Closed-form bounds for a C₂₄H₁₆ non-Kekulé diradical with five hexagons in the Hubbard model

The molecule is C₂₄H₁₆, with the SMILES [CH2]c1cc2c3c(c4ccc(-c5ccccc5)cc4cc3c1)[CH]C=C2. Its 24 carbons, numbered in that order, have one π orbital each, and the 28 bonds are 1–2–…–16, 17–18–19–20–21, 22–23–24, 2–21, 4–24, 5–20, 6–22, 7–18, 10–17 and 11–16. The Hamiltonian is H = −t Σ hᵢⱼ + U Σ nᵢ↑nᵢ↓, where hᵢⱼ = Σσ (c†ᵢσ cⱼσ + h.c.) hops along a bond. Here t = 1 and U = 3, so energies are in units of t.

We bracket E₀, the lowest energy of this finite lattice model with 24 π electrons, from the bond graph and its spectrum. Working figures are rounded, while bounds come from interval arithmetic.

Bounds are rounded outwards (lower ones down, upper ones up), and working figures to the nearest. Gaps and percentages come from the printed bounds.

The graph is bipartite, with the 13 atoms 1, 3, 5, 7, 9, 11, 13, 15, 17, 19, 21, 22 and 24 on one sublattice and 11 on the other, so by Lieb's theorem the ground state has spin 1. Its adjacency matrix A has two zero eigenvalues, and the others are ±x, where y = x² solves y¹¹ − 28y¹⁰ + 337y⁹ − … − 1016 = 0. So x = 2.54378, 2.26552, 2.00724, 1.81160, 1.59495, 1.33964, 1.16941, 1.09954, 1, 0.88055 and 0.62874. Dropping the repulsion gives E₀ ≥ −2Σx ≥ −32.682.

At half filling the repulsion equals 1.5Σ(nᵢ − 1)². Shared equally among each atom's bonds, it leaves 28 dimers, whose lowest states are singlets at w/2 − √(w²/4 + 4), with w the mean of 3/degree over the two ends.

degrees | bonds | w | energy ≥
1 and 3 | 1 | 2 | −1.2361
2 and 2 | 7 | 3/2 | −1.3861
2 and 3 | 14 | 5/4 | −1.4704
3 and 3 | 6 | 1 | −1.5616

These add up to −40.8940, worse than dropping the repulsion. Give each atom all of its repulsion and half of each hop. Its d neighbours act as one orbital with hopping √d/2, so that star's lowest energy is 0.75 − √(0.5625 + d). With one of degree 1, 14 of degree 2 and nine of degree 3, E₀ ≥ −0.5000 − 14×0.8508 − 9×1.1375 = −22.6487.

Langer and Mattis's bound splits H − 18 by spin, into two copies of Tσ + 0.75Σsᵢ(nᵢσ − ½), where Tσ is one spin's hopping and sᵢ = 2nᵢ,−σ − 1 = ±1 is conserved. With s the diagonal matrix of those signs, each is at least −½tr√(A² + 0.5625 − 0.75(As + sA)). Changing sign on one sublattice reverses only the last term, so by concavity it can be dropped:
E₀ ≥ 18 − tr√(A² + 0.5625) ≈ 18 − 2(2.6520 + 2.3864 + 2.1428 + 1.9607 + 1.7625 + 1.5353 + 1.3893 + 1.3310 + 1.2500 + 1.1567 + 0.9787) − 2×0.75 = −20.5908, and the certified bound is E₀ ≥ −20.591.

For upper bounds, let the two spins fill the negative levels of −A with opposite staggered potentials ±Δ. At Δ = 0.9, with ω = √(x² + Δ²), each eigenvalue ±x contributes −x²/ω to the hopping energy and Δ/ω to the total staggered moment.

x | eigenvalues | ω | x²/ω | Δ/ω
2.54378 | 2 | 2.6983 | 2.3981 | 0.3335
2.26552 | 2 | 2.4377 | 2.1055 | 0.3692
2.00724 | 2 | 2.1998 | 1.8315 | 0.4091
1.81160 | 2 | 2.0228 | 1.6225 | 0.4449
1.59495 | 2 | 1.8314 | 1.3890 | 0.4914
1.33964 | 2 | 1.6139 | 1.1120 | 0.5577
1.16941 | 2 | 1.4756 | 0.9268 | 0.6099
1.09954 | 2 | 1.4209 | 0.8509 | 0.6334
1.00000 | 2 | 1.3454 | 0.7433 | 0.6689
0.88055 | 2 | 1.2591 | 0.6158 | 0.7148
0.62874 | 2 | 1.0979 | 0.3601 | 0.8197
0.00000 | 2 | 0.9000 | 0.0000 | 1.0000

The hopping energy is −27.9110, and the moment per atom is m = 0.58771. Each atom's double occupancy is (1 − mᵢ²)/4, and uneven moments only lower the total, so this spin-density wave's repulsion is at most 18(1 − m²) ≈ 11.7827, and E₀ ≤ −16.128. A self-consistent unrestricted determinant reaches −16.233, with |n↑ − n↓| = 0.82 (1), 0.65 (3), 0.64 (19, 21), 0.61 (17), 0.60 (24), 0.59 (9, 22), 0.58 (8, 12, 16), 0.57 (14, 23), 0.56 (13, 15), 0.49 (10), 0.48 (2, 7, 11), 0.47 (5, 6, 20) and 0.46 (4, 18) on the atoms in brackets.

A product of singlets puts the six-electron ground state on the hexagons {2, 3, 4, 5, 20, 21}, {7, 8, 9, 10, 17, 18} and {11, 12, 13, 14, 15, 16} (at most −4.4333 each) and the two-electron one on 6–22 and 23–24 (1.5 − √6.25 = −1.0000 each), and leaves one electron on each of atoms 1 and 19. The other eight bonds average to zero, so E₀ ≤ −15.299.

With the unrestricted determinant, −20.591 ≤ E₀ ≤ −16.233, a gap of 27% of that state's binding energy from separate atoms. Redoing the closed-form constructions at other U gives:

U | E₀ ≥ | ≤ spin-density wave | ≤ product of singlets | gap to the best of these
0.5 | −30.069 | −29.703 | −25.356 | 1.2%
1 | −27.721 | −26.746 | −22.926 | 3.6%
2 | −23.751 | −20.972 | −18.700 | 13%
4 | −18.058 | −12.818 | −12.662 | 41%
8 | −11.745 | −6.833 | −7.088 | 66%
16 | −6.625 | −3.478 | −3.673 | 80%